Single positivity conditions for spinless fermions on a graph of seven sites and ten bonds

The c are fermion operators, and n = c†c. There are N particles. Enclose the lowest eigenvalue E₀ of
  H = 4n₁n₂ + 4n₁n₃ + 4n₁n₄ + 4n₂n₄ + 4n₂n₅ + 4n₃n₄ + 4n₃n₆ + 4n₄n₆ + 4n₅n₇ + 4n₆n₇ − (c†₁c₂ + c†₁c₃ + c†₁c₄ + c†₂c₄ + c†₂c₅ + c†₃c₄ + c†₃c₆ + c†₄c₆ + c†₅c₇ + c†₆c₇ + h.c.); N = 5

Bounds are rounded outwards (lower ones down, upper ones up). Percentages come from the rounded numbers as printed.

H is unchanged by complex conjugation and the site permutation (1 3)(2 6)(5 7). Average the ground state over the group that these generate, and write ≃ between operators that then have equal means. Then H ≃ −4c†₁c₂ − 2c†₁c₃ − 4c†₁c₄ − 4c†₂c₄ − 4c†₂c₅ − 2c†₅c₇ + 8n₁n₂ + 4n₁n₃ + 8n₁n₄ + 8n₂n₄ + 8n₂n₅ + 4n₅n₇. The aim is to write this as a constant plus positive multiples of operators P with ⟨P⟩ ≥ 0. Below, |A|² is A†A. The standard conditions D, Q and G are A†A for A made of cc, c†c† and c†c, while T1 and T2 are A†A + AA† for ccc and c†cc.

With inequalities on single sites and bonds, the operators are
  P₁ = Σn − 5 ≃ −5 + 2n₁ + 2n₂ + n₄ + 2n₅ (mean 0)
  P₂ = (1 − n₁)(1 − n₂) = 1 − n₁ − n₂ + n₁n₂ (Q)
  P₃ = |n₁(1 − n₂) − c†₁c₂|² = n₁ + n₂ − 2n₁n₂ − (c†₁c₂ + h.c.) ≃ n₁ + n₂ − 2c†₁c₂ − 2n₁n₂
  P₄ = (1 − n₁)(1 − n₃) = 1 − n₁ − n₃ + n₁n₃ ≃ 1 − 2n₁ + n₁n₃ (Q)
  P₅ = |n₁(1 − n₃) − c†₁c₃|² = n₁ + n₃ − 2n₁n₃ − (c†₁c₃ + h.c.) ≃ 2n₁ − 2c†₁c₃ − 2n₁n₃
  P₆ = n₁n₄ (D)
  P₇ = (1 − n₁)(1 − n₄) = 1 − n₁ − n₄ + n₁n₄ (Q)
  P₈ = |n₁(1 − n₄) − c†₁c₄|² = n₁ + n₄ − 2n₁n₄ − (c†₁c₄ + h.c.) ≃ n₁ + n₄ − 2c†₁c₄ − 2n₁n₄
  P₉ = |n₁(1 − n₄) − 2c†₁c₄|² = n₁ + 4n₄ − 5n₁n₄ − (2c†₁c₄ + h.c.) ≃ n₁ + 4n₄ − 4c†₁c₄ − 5n₁n₄
  P₁₀ = n₂n₄ (D)
  P₁₁ = (1 − n₂)(1 − n₄) = 1 − n₂ − n₄ + n₂n₄ (Q)
  P₁₂ = |n₂(1 − n₄) − 2c†₂c₄|² = n₂ + 4n₄ − 5n₂n₄ − (2c†₂c₄ + h.c.) ≃ n₂ + 4n₄ − 4c†₂c₄ − 5n₂n₄
  P₁₃ = (1 − n₂)(1 − n₅) = 1 − n₂ − n₅ + n₂n₅ (Q)
  P₁₄ = |5n₂(1 − n₅) − c†₂c₅|² = 25n₂ + n₅ − 26n₂n₅ − (5c†₂c₅ + h.c.) ≃ 25n₂ + n₅ − 10c†₂c₅ − 26n₂n₅
  P₁₅ = (1 − n₅)(1 − n₇) = 1 − n₅ − n₇ + n₅n₇ ≃ 1 − 2n₅ + n₅n₇ (Q)
  P₁₆ = |n₅(1 − n₇) − c†₅c₇|² = n₅ + n₇ − 2n₅n₇ − (c†₅c₇ + h.c.) ≃ 2n₅ − 2c†₅c₇ − 2n₅n₇
Then 5H ≃ 70P₁ + 60P₂ + 10P₃ + 30P₄ + 5P₅ + 12P₆ + 49P₇ + 8P₈ + P₉ + 12P₁₀ + 53P₁₁ + 5P₁₂ + 92P₁₃ + 2P₁₄ + 30P₁₅ + 5P₁₆ + 36, so E₀ ≥ 36/5 = 7.2.

Allowing triangles too, the new operators are
  P₁₇ = |n₂(1 − n₅) − c†₂c₅|² = n₂ + n₅ − 2n₂n₅ − (c†₂c₅ + h.c.) ≃ n₂ + n₅ − 2c†₂c₅ − 2n₂n₅
  P₁₈ = |c†₁ + c†₂ + c†₄|² = 3 − n₁ − n₂ − n₄ − (c†₁c₂ + c†₁c₄ + c†₂c₄ + h.c.) ≃ 3 − n₁ − n₂ − n₄ − 2c†₁c₂ − 2c†₁c₄ − 2c†₂c₄
  P₁₉ = n₁n₂n₄ + (1 − n₁)(1 − n₂)(1 − n₄) = 1 − n₁ − n₂ − n₄ + n₁n₂ + n₁n₄ + n₂n₄ (T1)
Then H ≃ 10P₁ + 6P₄ + P₅ + 12P₁₃ + 6P₁₅ + P₁₆ + 2P₁₇ + 2P₁₈ + 8P₁₉ + 12, so E₀ ≥ 12.

For an upper bound, take the product (unnormalized; a ket lists its sites' occupations, and its own creation operators stand in the order of those sites):
  |111100⟩ − 4|111010⟩ + 3|111001⟩ − 2|110110⟩ + 6|110011⟩ + 6|101110⟩ − 5|101011⟩ + 3|100111⟩ + 4|011110⟩ − 6|011011⟩ − |010111⟩ + 2|001111⟩ on sites 1, 2, 3, 4, 5 and 6, with ⟨c†₁c₂⟩ = 51/193, ⟨c†₁c₃⟩ = ⟨n₁n₄⟩ = 50/193, ⟨c†₁c₄⟩ = 0, ⟨c†₂c₄⟩ = 54/193, ⟨c†₂c₅⟩ = 21/193, ⟨c†₃c₄⟩ = −1/193, ⟨c†₃c₆⟩ = 38/193, ⟨c†₄c₆⟩ = 69/193, ⟨n₁n₂⟩ = 66/193, ⟨n₁n₃⟩ = 87/193, ⟨n₂n₄⟩ = 22/193, ⟨n₂n₅⟩ = 109/193, ⟨n₃n₄⟩ = 57/193, ⟨n₃n₆⟩ = 74/193, ⟨n₄n₆⟩ = 14/193, ⟨n₅⟩ = 183/193, ⟨n₆⟩ = 120/193
  |1⟩ on site 7
The blocks are created one after another. Between two of them, hopping has mean 0, and densities are independent. This gives −2·(51/193) − 2·(50/193) − 2·(54/193) − 2·(21/193) − 2·(−1/193) − 2·(38/193) − 2·(69/193) = −564/193 from the hopping and 4·(66/193) + 4·(87/193) + 4·(50/193) + 4·(22/193) + 4·(109/193) + 4·(57/193) + 4·(74/193) + 4·(14/193) + 4·(183/193) + 4·(120/193) = 3128/193 from the interaction. So ⟨H⟩ = 2564/193 ≤ 13.2850.

Hence 12 ≤ E₀ ≤ 13.2850, a gap of 44% of the energy that the trial state gains by hopping (2.922). Numerically (uncertified) E₀ ≈ 13.0422, so the lower bound has 81% of the slack.